Classical spins with off-diagonal terms on the square lattice, with J₁, Γ₂ and J₃

The infinite square lattice consists of the integer points (x, y), with metric R² = x² + y². Each site has a classical unit vector S in three dimensions, and each pair of class 1 has the energy J₁ S·S′, each pair of class 2 has the energy −Γ₂ n_αn_β(S_αS′_β + S_βS′_α) and each pair of class 3 has the energy J₃ S·S′. For the separation (x, y) from S to S′, n is the shortest integer vector along (x, y, 0), and α, β are the axes on which n is not zero.

class | R² | example | pairs per site
1 | 1 | (0,0) to (1,0) | 2
2 | 2 | (0,0) to (1,1) | 2
3 | 4 | (0,0) to (2,0) | 2

Bound the ground-state energy per site, E₀, for (J₁, Γ₂, J₃) = (3, −1, −1), (−4, 3, −1), (1, 3, 1) and (−6, 3, 2).

Decimal bounds are rounded outwards (lower ones down, upper ones up). Gaps come from the printed bounds.

The Luttinger–Tisza method relaxes |S| = 1 on every site to ⟨|S|²⟩ = 1 on average. The energy is then a quadratic form in Fourier modes, so E₀ ≥ min λ(k), where λ is the lowest eigenvalue of Λ = ½ Σ M e^(ik·r), summed over the separations r, with M the matrix of a bond S·MS′. Here k·r = ux + vy. The nonzero upper entries are
Λ(x,x) = Λ(y,y) = Λ(z,z) = J₁(cos u + cos v) + J₃(cos 2u + cos 2v)
Λ(x,y) = 2Γ₂ sin u sin v

Symmetric points of the zone, with some exact eigenvalues, are:
k₁ = (0°, 0°): 2J₁ + 2J₃ (×3)
k₂ = (180°, 0°): 2J₃ (×3)
k₃ = (180°, 180°): 2J₃ − 2J₁ (×3)

For (3, −1, −1), the largest singular value of M is 3 in class 1, 1 in class 2 and 1 in class 3, so term by term E₀ ≥ −2·3 − 2·1 − 2·1 = −10.
In floating point, λ = 4, −2, −8 at the symmetric points. The least found is −8, at k₃. A grid of N steps along each reciprocal period misses at most B(2π/N)²/8, where B sums bounds on Λ's second derivatives in those phases. With B = 18, the grids N = 8, 64, 8192 (refined only where needed, in interval arithmetic) each have the least λ = −8, and so prove E₀ ≥ −9.4, −8.022, −8.0001.
Collinear spins with periods (1,1), (1,−1), pointing along [0,0,1] at (0,0); [0,0,−1] at (1,0), have energies per site, coupling by coupling, of (−6, 0, −2) and E = −8. So −8.0001 ≤ E₀ ≤ −8. Relative to the size of the upper bound, the gaps were 25% (terms) and 0.0013% (Luttinger–Tisza, all from the grid and rounding).

For (−4, 3, −1), the largest singular value of M is 4 in class 1, 3 in class 2 and 1 in class 3, so term by term E₀ ≥ −2·4 − 2·3 − 2·1 = −16.
Here λ = −10, −2, 6 at the symmetric points. The least found is −10, at k₁. With B = 28, the grids N = 8, 64, 8192 each have the least λ = −10, and so prove E₀ ≥ −12.2, −10.034, −10.0001.
Parallel spins along (−1,0,0) have energies (−8, 0, −2) and E = −10. So −10.0001 ≤ E₀ ≤ −10. The gaps were 60% (terms) and 0.0010% (Luttinger–Tisza, all from the grid and rounding).

For (1, 3, 1), the largest singular value of M is 1 in class 1, 3 in class 2 and 1 in class 3, so term by term E₀ ≥ −2·1 − 2·3 − 2·1 = −10.
Here λ = 4, 2, 0 at the symmetric points. The least found is −81/10, at k = (95.7°, 95.7°). With B = 22, the grids N = 8, 64, 8192 have the least λ = −8, −8.1000, −8.1000, and so prove E₀ ≥ −9.7, −8.127, −8.1001. The eigenvector there is linearly polarized.
Coplanar spins, optimized in the 36-site cell with periods (4,0), (2,9) (directions not listed), have energies (−0.1736, −5.9088, −1.9397) and E ≤ −8.0221. So −8.1001 ≤ E₀ ≤ −8.0221. The gaps were 25% (terms) and 0.97% (Luttinger–Tisza).

For (−6, 3, 2), the largest singular value of M is 6 in class 1, 3 in class 2 and 2 in class 3, so term by term E₀ ≥ −2·6 − 2·3 − 2·2 = −22.
Here λ = −8, 4, 16 at the symmetric points. The least found is −88/7, at k = (64.6°, 64.6°). With B = 40, the grids N = 8, 64, 8192 have the least λ = −11.4853, −12.5458, −12.5714, and so prove E₀ ≥ −14.6, −12.594, −12.5715. The eigenvector there is linearly polarized.
Coplanar spins, optimized in the 25-site cell with periods (5,0), (0,5) (directions not listed), have energies (−3.3209, −5.1092, −2.9491) and E ≤ −11.3792. So −12.5715 ≤ E₀ ≤ −11.3792. The gaps were 93% (terms) and 10% (Luttinger–Tisza).